Bounds on the magnetization curve of the spin-1 Heisenberg antiferromagnet on a partly triangle-decorated square-kagome lattice, J = (1, 2/3, 3/4)

Spins 1 sit on the infinite square-kagome lattice with an extra site joined to both ends of each bond of one kind. Its 2D cell has ten sites (A1 to A4, B1, B2, C1 to C4), and B2(−1,0) is B2 shifted by (−1,0) cells. Each cell's 20 bonds form three symmetry classes:
class 1, J₁ = 1: A1–B1, A1–B2(−1,0), A2–B1(0,1), A2–B2(−1,0), A3–B1, A3–B2, A4–B1(0,1), A4–B2 (original bonds, making a connected net)
class 2, J₂ = 2/3: A1–A2, A1–A3, A2–A4, A3–A4 (original bonds, making squares)
class 3, J₃ = 3/4: A1–C1, A1–C2, A2–C1, A2–C4, A3–C2, A3–C3, A4–C3, A4–C4 (making octagons)
H = Σ J Sᵢ·Sⱼ − h Σ Sᶻᵢ counts each bond once, with ħ = 1. Bound the ground-state energy per site e at every h ≥ 0, and the field h* at which all spins become polarized.

Decimal bounds and ranges are rounded outwards (lower ends down, upper ends up). Gaps and the trial energy's size come from the rounded bounds.

Let c₁, c₂, c₃ be the mean of ⟨S·S⟩ over each class, and m that of ⟨Sᶻ⟩, which by site letter is m = (2/5)m(A) + (1/5)m(B) + (2/5)m(C). Then e = (4/5)c₁ + (4/15)c₂ + (3/5)c₃ − hm. A piece with total spin T has Tᶻ ≤ T, so any rising line under its levels, plotted against T, is an operator inequality in Tᶻ. Averaged over the piece's symmetry copies, it holds for these means in any state. S₁, S₂, … are a piece's spins as listed, and a sum of spins shares its letter with its quantum number.

The bond A1–B1 has levels −2, −1, 1 at T = 0, 1, 2, so c₁ ≥ max[−2, m(A) + m(B) − 2, 2m(A) + 2m(B) − 3].
The bond A1–A2 likewise gives c₂ ≥ max[−2, 2m(A) − 2, 4m(A) − 3].
The bond A1–C1 likewise gives c₃ ≥ max[−2, m(A) + m(C) − 2, 2m(A) + 2m(C) − 3].
(a) On the triangle {A1, A3, B1}, T = S₁+S₂+S₃ gives S₁·S₂ + S₁·S₃ + S₂·S₃ = (1/2)T(T+1) − 3. Its lowest level for each T is −3, −2, 0, 3 at T = 0, 1, 2, 3, and Tᶻ averages to 2m(A) + m(B). So
  2c₁ + c₂ ≥ max[−3, 2m(A) + m(B) − 3, 4m(A) + 2m(B) − 4, 6m(A) + 3m(B) − 6].
(b) On the three-arm star {A1, B1, C1, C2}, K = S₂+S₃+S₄ and T = S₁+K give S₁·K = (1/2)T(T+1) − (1/2)K(K+1) − 1. Its lowest level for each T is −2, −3, −4, −1, 3 at T = 0, 1, 2, 3, 4, and Tᶻ averages to m(A) + m(B) + 2m(C). So
  c₁ + 2c₃ ≥ max[−4, 3m(A) + 3m(B) + 6m(C) − 10, 4m(A) + 4m(B) + 8m(C) − 13].
(c) On the two-arm star {A1, C1, C2}, K = S₂+S₃ and T = S₁+K give S₁·K = (1/2)T(T+1) − (1/2)K(K+1) − 1. Its lowest level for each T is −2, −3, −1, 2 at T = 0, 1, 2, 3, and Tᶻ averages to m(A) + 2m(C). So
  2c₃ ≥ max[−3, 2m(A) + 4m(C) − 5, 3m(A) + 6m(C) − 7].
(d) On the bow tie {B1, A1, A3, A2(0,−1), A4(0,−1)}, K = S₂+S₃, L = S₄+S₅, M = K+L and T = S₁+M give 2S₁·M + S₄·S₅ + S₂·S₃ = T(T+1) − M(M+1) + (1/2)L(L+1) + (1/2)K(K+1) − 6. Its lowest level for each T is −7, −8, −8, −8, 0, 10 at T = 0, 1, 2, 3, 4, 5, and Tᶻ averages to 4m(A) + m(B). So
  8c₁ + 2c₂ ≥ max[−8, 32m(A) + 8m(B) − 32, 40m(A) + 10m(B) − 40].

Minimizing e under these, with c₁ ≤ 1, c₂ ≤ 1, c₃ ≤ 1, |m(A)| ≤ 1, |m(B)| ≤ 1 and |m(C)| ≤ 1, gives a broken line:
h | optimal c₁, c₂, c₃ | optimal m(A), m(B), m(C) | e ≥
0 to 4/3 | −1/2, −2, −3/2 | −1/2, 1, 3/4 | −11/6 − (3/10)h
4/3 to 18/5 | −1, 0, −3/2 | 0, 1, 1/2 | −17/10 − (2/5)h
18/5 to 4 | −1, 0, −1/2 | 1/6, 2/3, 11/12 | −11/10 − (17/30)h
4 to 9/2 | −9/8, 1/2, −1/2 | 1/4, 5/8, 7/8 | −16/15 − (23/40)h
9/2 to 79/15 | −9/8, 1/2, −1/8 | 1/4, 5/8, 1 | −101/120 − (5/8)h
79/15 to 91/15 | −1, 2/3, 0 | 1/3, 2/3, 1 | −28/45 − (2/3)h
91/15 to 37/5 | −1/5, 2/5, 2/5 | 3/5, 4/5, 1 | 14/75 − (4/5)h
above 37/5 | 1, 1, 1 | 1, 1, 1 | 5/3 − h
As e is concave in h, and its slope is at least −1, only the corners need proof, each by a positive combination of the inequalities. For example:
  h = 0: e = (2/15)(2c₁ + c₂) + (3/5)c₃ + (2/15)(4c₁ + c₂) ≥ −2/5 − 9/10 − 8/15 = −11/6
  h = 9/2: e = (1/40)(c₁ − m(A) − m(B)) + (7/32)(2c₁ + c₂ − 4m(A) − 2m(B)) + (7/48)(c₁ + 2c₃ − 3m(A) − 3m(B) − 6m(C)) + (37/240)(2c₃ − 3m(A) − 6m(C)) + (23/480)(4c₁ + c₂) ≥ −1/20 − 7/8 − 35/24 − 259/240 − 23/120 = −877/240
  h = 37/5: e = (76/75)(−m(C)) + (29/150)(c₁ − 2m(A) − 2m(B)) + (4/15)(2c₁ + c₂ − 6m(A) − 3m(B)) + (11/150)(c₁ + 2c₃ − 4m(A) − 4m(B) − 8m(C)) + (17/75)(2c₃ − 3m(A) − 6m(C)) ≥ −76/75 − 29/50 − 8/5 − 143/150 − 119/75 = −86/15

Trial states give upper bounds. In the cone state the spins have azimuth 0° at A1, 0° at A2, 0° at A3, 0° at A4, 180° at B1, 180° at B2, 180° at C1, 180° at C2, 180° at C3, 180° at C4 in every cell, and one polar angle θ. So e ≤ −(17/15) sin²θ + (5/3) cos²θ − h cos θ, which is least at cos θ = (5/28)h, up to 1.
State 1 has each class-2 square at its lowest level with T = Tᶻ = 4, shared equally by its sites, and the other spins down: c₁ = −1, c₂ = 1, c₃ = −1 and m = −1/5, so e ≤ −17/15 + (1/5)h.
State 2 has each class-2 square at its lowest level with T = Tᶻ = 0, and the other spins up: c₁ = 0, c₂ = −3/2, c₃ = 0 and m = 3/5, so e ≤ −2/5 − (3/5)h.
State 3 has each class-2 square at its lowest level with T = Tᶻ = 1, shared equally by its sites, and the other spins up: c₁ = 1/4, c₂ = −5/4, c₃ = 1/4 and m = 7/10, so e ≤ 1/60 − (7/10)h.
State 4 has each class-2 square at its lowest level with T = Tᶻ = 2, shared equally by its sites, and the other spins up: c₁ = 1/2, c₂ = −3/4, c₃ = 1/2 and m = 4/5, so e ≤ 1/2 − (4/5)h.
State 5 has each class-2 square at its lowest level with T = Tᶻ = 3, shared equally by its sites, and the other spins up: c₁ = 3/4, c₂ = 0, c₃ = 3/4 and m = 9/10, so e ≤ 21/20 − (9/10)h.
State 6 has all spins up: c₁ = 1, c₂ = 1, c₃ = 1 and m = 1, so e ≤ 5/3 − h.

The pieces are added one at a time below. Gaps are relative to 1.133, the size of the trial energy at h = 0. The last column is what the inequalities allow once e is at most the trial energy, before that is rounded.
h | e ≥ from bonds | with (a) | with (b) | with (c) | with (d) | e ≤ | gap | m over its saturated value
0 | −3.334 | −2.534 | −1.984 | −1.967 | −1.834 | −1.133 (state 1) | 62% | ≤ 0.56
2 | −3.734 | −2.934 | −2.734 | −2.612 | −2.500 | −1.600 (state 2) | 79% | ≤ 0.76
4 | −4.334 | −3.800 | −3.534 | −3.394 | −3.367 | −2.800 (state 2) | 50% | 0.24 to 0.87
6 | −5.534 | −5.000 | −4.734 | −4.623 | −4.623 | −4.350 (state 5) | 24% | 0.50 to 0.99

Above h = 37/5 the lower bound equals the polarized state's energy, so h* ≤ 37/5. The cone is lower than that state up to h = 28/5. Small tilts εu, with u = −4, −4, −4, −4, 6, 6, 1, 1, 1, 1 on A1, A2, A3, A4, B1, B2, C1, C2, C3, C4, do better. As Σ(uᵢ − uⱼ)² is 800, 0 and 200 by class, they change a cell's energy by ε²/2 times hΣSᵢuᵢ² − ΣJSᵢSⱼ(uᵢ − uⱼ)² = 140h − 950, which is negative for h < 95/14. So 6.785 ≤ h* ≤ 7.400.